Bounding an observable with 2-RDM conditions: 6 electrons in 6 orbitals of the molecule C=C=C1N=N1

The molecule C₃H₂N₂ (SMILES C=C=C1N=N1, with its heavy atoms numbered from the left). Bond lengths in Å: C2–C3 1.27; C3–N4 1.42; N4–N5 1.23. We keep 6 electrons in 6 delocalized RHF/6-31G orbitals, named by their main parts, and freeze the other 28. Filled in the mean field: 1 = σ(C3–N4), 2 = π(N4–N5) + π(C2–C3), 3 = π(N4–N5) − π(C2–C3). Empty: 4 = π*(N4–N5), 5 = π*(C2–C3), 6 = σ*(C3–N4).

H = Σ h_pq E_pq + ½ Σ (pq|rs)(E_pq E_rs − δ_qr E_ps), where E_pq = a_p†a_q + b_p†b_q, and a and b annihilate up and down electrons. Our bounds are for this finite model, defined by these rounded integrals, with h_pq = h_qp, (pq|rs) = (qp|rs) = (rs|pq) and all others zero. Repulsion integrals under 8 were replaced by their mean field. All energies are in millihartree.
h11 = −3152, h22 = −2559, h33 = −2096, h44 = −2178, h55 = −1816, h66 = −2258, h16 = 2, h23 = −35, h24 = −164, h25 = 145, h34 = −93, h35 = −296, h45 = −46
(11|11) = 699, (11|22) = 450, (11|33) = 358, (11|44) = 459, (11|55) = 384, (11|66) = 654, (22|22) = 446, (22|33) = 336, (22|44) = 481, (22|55) = 335, (22|66) = 448, (33|33) = 398, (33|44) = 308, (33|55) = 431, (33|66) = 372, (44|44) = 585, (44|55) = 280, (44|66) = 456, (55|55) = 503, (55|66) = 406, (66|66) = 655
(12|12) = 27, (14|14) = 19, (15|15) = 15, (16|16) = 177, (23|23) = 80, (24|24) = 134, (25|25) = 44, (26|26) = 15, (34|34) = 44, (35|35) = 120, (36|36) = 12, (45|45) = 15, (46|46) = 15, (56|56) = 22
(11|16) = −32, (11|23) = 17, (11|24) = 92, (11|25) = −42, (11|34) = 47, (11|35) = 97, (11|45) = 23, (22|16) = −27, (22|23) = 51, (22|25) = −9, (22|35) = 81, (33|16) = 42, (33|23) = −50, (33|25) = −18, (33|35) = −17, (44|16) = −94, (44|23) = 112, (44|25) = 29, (44|35) = 89, (55|16) = 82, (55|23) = −83, (55|25) = −39, (55|35) = −24, (66|16) = −17, (66|23) = 8, (66|24) = 86, (66|25) = −46, (66|34) = 46, (66|35) = 100, (66|45) = 25
(12|14) = 19, (12|15) = −12, (12|36) = −15, (12|46) = −13, (12|56) = −18, (13|15) = 8, (13|26) = −10, (13|56) = 8, (14|26) = −9, (14|36) = −9, (14|46) = −15, (14|56) = −8, (15|26) = −11, (15|36) = 10, (15|56) = 16, (16|23) = −71, (16|24) = −60, (16|25) = −51, (16|34) = −35, (16|35) = 9, (16|45) = −21, (23|25) = 35, (23|35) = 28, (24|34) = 76, (24|45) = 42, (25|35) = −42, (26|46) = 10, (26|56) = −9, (34|45) = 25, (36|56) = 14

We want two-sided bounds on A = S2·S3, the spin correlation of orbitals 2 and 3, in the lowest singlet. Which conditions matter for it? The variational 2-RDM (two-electron reduced density matrix) lower bound, or bootstrap, is a semidefinite program. Its unknowns are the one- and two-body moments (expectation values), and it minimizes ⟨H⟩ under conditions that the true state meets. The moments that it finds, the minimizer, need not be those of any state. They can be taken real, and averaged over spin rotations and the changes of orbitals' signs that leave H unchanged. We start with the sum rules ⟨N⟩ = 6, ⟨E_pq N⟩ = 6⟨E_pq⟩ and ⟨S²⟩ = 0, and with ⟨O†O⟩ ≥ 0 for every O that removes two electrons (the P condition), adds two (Q) or moves one (G). To bound A, we minimize ⟨A⟩ or ⟨−A⟩ instead, with the ceiling ⟨H⟩ ≤ −9800.68, which is just above the energy of multireference CISD (up to two electrons moved from 222000 or 211200). We build several such CI states with the help of the exact eigenvector, and pick one with a small error. At each step we try further conditions, going on to larger ones, up to a limit, if none gains much. We shortlist them by their results, and from that list keep the cheapest that narrows the range at least three quarters as much as the best. Tables also give the gain in the energy bound.

For orbital 1, say, α1 = a1†a1, β1 = b1†b1, α1′ = 1 − α1, n1 = E11, m1 = 2 − n1, S1 is its spin, and s1 and d1 project on single and double occupation. A configuration lists the number of electrons in each orbital. We compare with a trial state, here the lowest singlet eigenvector, at −9802.730. Its main configurations, with their weights rounded down, are 222000 90.6%, 211200 2.4%, 202200 2.0%, 220020 2.0%, 022002 0.77%, 220200 0.57%. Numbers are computed in floating point unless they are called proved. Proved bounds are rounded outwards. Unproved energies and gains can be off by 1 in their last digit, as we round them so that they add up. Working uses the printed numbers, an expectation value given without working uses the unrounded moments, and a 0 may be a small number rounded.

The trial state has ⟨A⟩ = −0.0220. Adding λA to H, made Hermitian, would change its energy by λ⟨A⟩ − ½χλ² to second order, with χ = 0.0376 per hartree. So actual states with a small extra energy g can shift ⟨A⟩ by about √(2χg). P, Q and G bound the energy by −9810.697, which is g = 10.017 below the ceiling, and that suggests a range of ±0.0274. Diagonalizing H + λA for all λ shows that actual singlet states within that g shift it by −0.0357 and +0.0189 at most.

Step 1. The range is −0.0638 to 0.0101, a width of 0.0739. We always look at the end that is further from the trial state's value. Here that is the lower end, the minimizer of ⟨A⟩. We show a few of the moments, rounded, in units of 10⁻⁴. We mostly pick ones that differ a lot from the trial state's, or that A or a test below depends on.
moment | meaning | trial state | minimizer
d6 | σ*(C3–N4) doubly occupied | 87 | 119
n4 | electrons in π*(N4–N5) | 1100 | 2066
m1m2 | holes in σ(C3–N4) times holes in orbital 2 | 68 | 315
S2·S3 | spin correlation of orbital 2 and orbital 3 | −220 | −638
S2·S6 | spin correlation of orbital 2 and σ*(C3–N4) | 11 | 42
E32n4 | an electron from orbital 2 to orbital 3, times electrons in π*(N4–N5) | −993 | −1830
E42E43 | electrons from orbital 2 to π*(N4–N5) and from orbital 3 to π*(N4–N5) | −2151 | −3574
Against the trial state, the minimizer changes the terms of H that move no electrons by +58.10. Among the others, it saves most on moving two electrons from orbitals 2 and 3 to π*(N4–N5) (−21.63), then an electron from orbital 2 to orbital 3 (−14.23).
With K = n4 + n5 + n6 electrons excited, ⟨K(K − 1)⟩/⟨K⟩ would be 1 for double excitations alone. It is 1.10 in the trial state and 1.37 in the minimizer, whose excitations come in larger bunches.

In the first two steps we search separately for broken equations ⟨[H, E_pq]⟩ = 0, and may reserve a numbered test for one of them, even if other kinds of test promise more. To find the other numbered tests, we scan thousands of simple inequalities at the minimizer, and pick a few that it breaks, favouring short ones with a large estimated gain.

(1) An eigenstate's energy doesn't change to first order when orbital 3 is rotated into orbital 2, so ⟨[H, E23]⟩ = 0. We write out the commutator's largest terms, with the moments as plain numbers, and add the others last.
⟨[H, E23]⟩ = ⟨90 E42E43 + 173 E32n4 − 76 E42² + 74 m2n4 − 258 E32 − 74 m3n4 + 76 E43² + …⟩ = 90(−0.3574) + 173(−0.183) − 76(−0.2685) + 74(0.2331) − 258(−0.0659) − 74(0.1936) + 76(−0.1724) + 27.41 ≈ −9.19, which is impossible.

(2) The spin of orbital 2 can couple to σ*(C3–N4) only while that holds one electron, and S2·S6 is −¾ in a singlet and ¼ in a triplet. So S2·S6 ≤ ¼ s6.
⟨¼ s6 − S2·S6⟩ = ¼(90) − 42 = −19.5, which is impossible. The trial state gives 5.1.

(3) X = α2′ + α6 − α1′ takes integer values, so X(X − 1) ≥ 0.
⟨½X(X − 1)⟩ = ⟨α1′ − α1′α2′ − α1′α6 + α2′α6⟩ = 163 − 72 − 162 + 43 = −28, which is impossible. The trial state gives 10.

Erdahl's T1 condition is ⟨O†O + OO†⟩ ≥ 0 for any sum O of products of three annihilators. The three-body terms cancel. T2 is like T1, but for products of a creator followed by two annihilators. T2′ extends T2 by letting each of its two squares add its own single annihilators, on any of the same orbitals, to O. Braces limit O to some orbitals. Three sets in braces give the orbitals for each of O's three factors. Doublet or quartet limits O to that spin. We can ask that a few orbitals have a positive reduced density matrix, with only the electron numbers and spins that the other orbitals can complete. Its higher moments are new unknowns, shared with any other condition on those orbitals. The Brillouin conditions are ⟨[H, E_pq]⟩ = 0, which holds in any eigenstate.
A condition's cost is its number of Lagrange multipliers: one for an equation or inequality, and r(r + 1)/2 for each spin block with r rows, which makes 2034 for P, Q and G.
To search for good orbitals for a type of condition, we estimate the gains of many choices for the end that we look at, solve with up to three of the most promising, and list the best for that end. Other candidates may just take the orbitals of a numbered test. In all we solve with 17 conditions, and list 9.
condition | cost | energy gain | least ⟨A⟩ | greatest ⟨A⟩ | width
(1) alone | 1 | 0.000 | −0.0626 | 0.0100 | 0.0726
(3) alone | 1 | 0.028 | −0.0628 | 0.0101 | 0.0729
density matrix of {2,6} | 15 | 0.166 | −0.0635 | 0.0101 | 0.0736
Brillouin conditions | 15 | 0.000 | −0.0625 | 0.0100 | 0.0725
(2) for every choice of orbitals | 30 | 0.370 | −0.0634 | 0.0068 | 0.0702
T2 on {1,6} | 39 | 0.004 | −0.0636 | 0.0101 | 0.0737
quartet T1 on {1,2,3,5,6} | 55 | 0.642 | −0.0620 | 0.0093 | 0.0713
T2′ on {1,6} | 81 | 0.004 | −0.0636 | 0.0101 | 0.0737
T2 on {2,3,4,5}†{6}{1,6} | 88 | 1.637 | −0.0580 | 0.0080 | 0.0660
The Brillouin conditions close 0% of the energy gap, and 2% of the range. We keep T2 on {2,3,4,5}†{6}{1,6}.

Step 2. We look at the lower end, the minimizer of ⟨A⟩.
moment | meaning | trial state | minimizer
n4 | electrons in π*(N4–N5) | 1100 | 1931
m2n4 | holes in orbital 2 times electrons in π*(N4–N5) | 1415 | 2235
S2·S3 | spin correlation of orbital 2 and orbital 3 | −220 | −580
E32n4 | an electron from orbital 2 to orbital 3, times electrons in π*(N4–N5) | −993 | −1766
E42E43 | electrons from orbital 2 to π*(N4–N5) and from orbital 3 to π*(N4–N5) | −2151 | −3440
⟨K(K − 1)⟩/⟨K⟩ is 1.36, against 1.10 in the trial state.

(4) This tests the amplitude for moving an electron from orbital 2 to orbital 3 with the T1 operators u = a2b2a4, v = a2b3a4 and w = a1b1a4, writing (u,v) for ⟨u†v + vu†⟩.
(u,u) = ⟨α2β2α4 + α2′β2′α4′⟩ = ⟨α4 + α2′β2′ − α2′α4 − β2′α4⟩ = 966 + 223 − 565 − 553 = 71
(v,v) = ⟨α2β3α4 + α2′β3′α4′⟩ = ⟨α4 + α2′β3′ − α2′α4 − β3′α4⟩ = 966 + 434 − 565 − 447 = 388
(w,w) = ⟨α1β1α4 + α1′β1′α4′⟩ = ⟨α4 + α1′β1′ − α1′α4 − β1′α4⟩ = 966 + 110 − 59 − 66 = 951
(u,v) = ⟨−b3†b2α2′ + b3†b2α4⟩ = −(−230) + (−444) = −214
(u,w) = ⟨a2†b2†b1a1⟩ = 81
(v,w) = ⟨a2†b3†b1a1⟩ = 28
For O = 11u + 6v − w, (O,O) = 121(71) + 36(388) + 951 + 132(−214) − 22(81) − 12(28) = −6856, which is impossible. The trial state gives 1273.

(5) This tests the amplitude for moving an electron from orbital 2 to orbital 3 with the T2 operators u = b3†a2b4, v = b3†a3b4 and w = b1†a2b6.
(u,u) = ⟨α2β3′β4 + α2′β3β4′⟩ = ⟨α2′ − α2′β3′ − α2′β4 + β3′β4⟩ = 626 − 434 − 553 + 441 = 80
(v,v) = ⟨α3β3′β4 + α3′β3β4′⟩ = ⟨α3′ − α3′β3′ − α3′β4 + β3′β4⟩ = 709 − 327 − 447 + 441 = 376
(w,w) = ⟨β1′α2β6 + β1α2′β6′⟩ = ⟨α2′ − β1′α2′ + β1′β6 − α2′β6⟩ = 626 − 74 + 141 − 87 = 606
(u,v) = ⟨−a3†a2 + a3†a2β3′ + a3†a2β4⟩ = −(−314) + (−85) + (−444) = −215
(u,w) = ⟨−b3†b6†b4b1⟩ = −95
(v,w) = 0
For O = 6u + 3v + w, (O,O) = 36(80) + 9(376) + 606 + 36(−215) + 12(−95) + 6(0) = −2010, which is impossible. The trial state gives 1288.

We solve with 15 conditions, and list 9.
condition | cost | energy gain | least ⟨A⟩ | greatest ⟨A⟩ | width
(5) alone | 1 | 0.000 | −0.0567 | 0.0080 | 0.0647
density matrix of {3,4} | 15 | 0.000 | −0.0579 | 0.0079 | 0.0658
Brillouin conditions | 15 | 0.000 | −0.0569 | 0.0080 | 0.0649
T1 on {2,3,4} | 37 | 0.000 | −0.0561 | 0.0062 | 0.0623
T1 on {4}{1,2}{1,2,3} | 42 | 0.032 | −0.0562 | 0.0079 | 0.0641
T2 on {1,3}†{2,3}{4,6} | 172 | 0.057 | −0.0565 | 0.0074 | 0.0639
T1 on {2,3,4,5} | 220 | 1.443 | −0.0519 | −0.0023 | 0.0496
density matrices of {1,2,3}, {2,3,4} and {2,3,5} | 315 | 1.384 | −0.0516 | −0.0036 | 0.0480
T2 on {2,3,4}†{2,3}{4,5} | 378 | 0.171 | −0.0552 | 0.0037 | 0.0589
We keep T1 on {2,3,4,5}.

Step 3. We look at the lower end, the minimizer of ⟨A⟩.
moment | meaning | trial state | minimizer
d4 | π*(N4–N5) doubly occupied | 531 | 927
d6 | σ*(C3–N4) doubly occupied | 87 | 120
n4 | electrons in π*(N4–N5) | 1100 | 1871
S2·S3 | spin correlation of orbital 2 and orbital 3 | −220 | −519
E42E43 | electrons from orbital 2 to π*(N4–N5) and from orbital 3 to π*(N4–N5) | −2151 | −3209
⟨K(K − 1)⟩/⟨K⟩ is 1.30, against 1.10 in the trial state.

(6) W = S1·S6 − S2·S6 vanishes unless σ*(C3–N4) has an unpaired electron. If only orbital 1 has one too, W ≥ −¾, and if only 2 has, W ≥ −¼. If both have, W is 0 in the quartet and ±½√3 in the doublets. So, rounding down, W ≥ −⅞ s6.
⟨⅞ s6 + S1·S6 − S2·S6⟩ = ⅞(54) + (−39) − 18 = −9.75, which is impossible. The trial state gives 13.8.

(7) The spin of σ(C3–N4) can couple to π*(N4–N5) only while that holds one electron. So S1·S4 ≤ ¼ s4.
⟨¼ s4 − S1·S4⟩ = ¼(17) − 13 = −8.75, which is impossible. The trial state gives 1.1.

We solve with 33 conditions, and list 10. From a long list like this one we also drop some at random, but never the best of all for that end.
condition | cost | energy gain | least ⟨A⟩ | greatest ⟨A⟩ | width
(7) alone | 1 | 0.027 | −0.0518 | −0.0023 | 0.0495
Brillouin conditions | 15 | 0.000 | −0.0506 | −0.0031 | 0.0475
(6) for every choice of orbitals | 120 | 0.051 | −0.0517 | −0.0024 | 0.0493
T2 on {1,2,3}†{1}{4,5,6} | 216 | 0.367 | −0.0506 | −0.0024 | 0.0482
T1 on {1,6}{1,5,6}{1,2,3,6} | 281 | 0.715 | −0.0497 | −0.0032 | 0.0465
quartet T2 on {1,2,3,5,6}†{1,4,6}{2,4,6} | 465 | 0.714 | −0.0495 | −0.0028 | 0.0467
T1 on {1,5,6}{1,5,6}{2,3,4,5,6} | 685 | 1.268 | −0.0481 | −0.0035 | 0.0446
T1 on {1,2,3,5,6} | 875 | 1.555 | −0.0482 | −0.0038 | 0.0444
T1 on {2,4,6}{1,2,5,6}{1,2,3,4,6} | 1730 | 2.620 | −0.0455 | −0.0053 | 0.0402
T2′ on {1,2,6}†{1,6}{2,4,5,6} | 1771 | 0.825 | −0.0494 | −0.0028 | 0.0466
We keep T1 on {2,4,6}{1,2,5,6}{1,2,3,4,6}.

Step 4. We look at the lower end, the minimizer of ⟨A⟩.
moment | meaning | trial state | minimizer
d4 | π*(N4–N5) doubly occupied | 531 | 836
d6 | σ*(C3–N4) doubly occupied | 87 | 95
n4 | electrons in π*(N4–N5) | 1100 | 1704
S2·S3 | spin correlation of orbital 2 and orbital 3 | −220 | −455
E42E43 | electrons from orbital 2 to π*(N4–N5) and from orbital 3 to π*(N4–N5) | −2151 | −3041

(8) This tests the amplitude for moving two electrons from σ(C3–N4) and π*(C2–C3) to orbital 3 and σ*(C3–N4) with the T2 operators u = b6†a1a6, v = b4†a1a4 and w = b5†a3a6.
(u,u) = ⟨α1α6β6′ + α1′α6′β6⟩ = ⟨α6 − α1′α6 + α1′β6 − α6β6⟩ = 132 − 123 + 99 − 95 = 13
(v,v) = ⟨α1α4β4′ + α1′α4′β4⟩ = ⟨α4 − α1′α4 + α1′β4 − α4β4⟩ = 852 − 32 + 38 − 836 = 22
(w,w) = ⟨α3β5′α6 + α3′β5α6′⟩ = ⟨α6 + α3′β5 − α3′α6 − β5α6⟩ = 132 + 265 − 31 − 25 = 341
(u,v) = ⟨−a4†b6†b4a6⟩ = −13
(u,w) = ⟨−a3†b6†b5a1⟩ = 55
(v,w) = 0
For O = 6u + 3v − w, (O,O) = 36(13) + 9(22) + 341 + 36(−13) − 12(55) − 6(0) = −121, which is impossible. The trial state gives 113.

We solve with 32 conditions, and list 10.
condition | cost | energy gain | least ⟨A⟩ | greatest ⟨A⟩ | width
(8) alone | 1 | 0.000 | −0.0453 | −0.0053 | 0.0400
(8) with any coefficients | 6 | 0.000 | −0.0453 | −0.0053 | 0.0400
Brillouin conditions | 15 | 0.002 | −0.0442 | −0.0058 | 0.0384
T1 on {1,2,3,5} | 220 | 0.062 | −0.0453 | −0.0053 | 0.0400
doublet T1 on {5,6}{1,3,6}{1,2,3,6} | 351 | 0.120 | −0.0449 | −0.0054 | 0.0395
T2 on {2,3,5}†{1,6}{2,5} | 378 | 0.065 | −0.0453 | −0.0053 | 0.0400
T1 on {1,2,3,5,6} | 875 | 0.205 | −0.0446 | −0.0055 | 0.0391
all of T1 | 2695 | 0.632 | −0.0427 | −0.0062 | 0.0365
T2′ on {3,4,5,6}†{4,5,6}{1,2,3,6} | 6450 | 0.250 | −0.0445 | −0.0056 | 0.0389
T2′ on {1,2,3,5,6}†{1,2,4,6}{1,3,4,5,6} | 16513 | 1.374 | −0.0409 | −0.0090 | 0.0319
We keep T2′ on {1,2,3,5,6}†{1,2,4,6}{1,3,4,5,6}.

For comparison, we add whole conditions to P, Q and G in place of ours.
condition | cost | energy gap | width | width with the Brillouin conditions too
all of T1 | 2695 | 1.635 | 0.0366 | 0.0349
all of T2′ | 30201 | 0.180 | 0.0267 | 0.0250

For the conditions that we kept, the Lagrange multipliers write A and −A as constants plus terms with nonnegative expectation values (sum-of-squares certificates, too long to print). Rounding them and the trial state, checking in exact arithmetic and rounding the result outwards proves −0.0409 ≤ ⟨A⟩ ≤ −0.0089.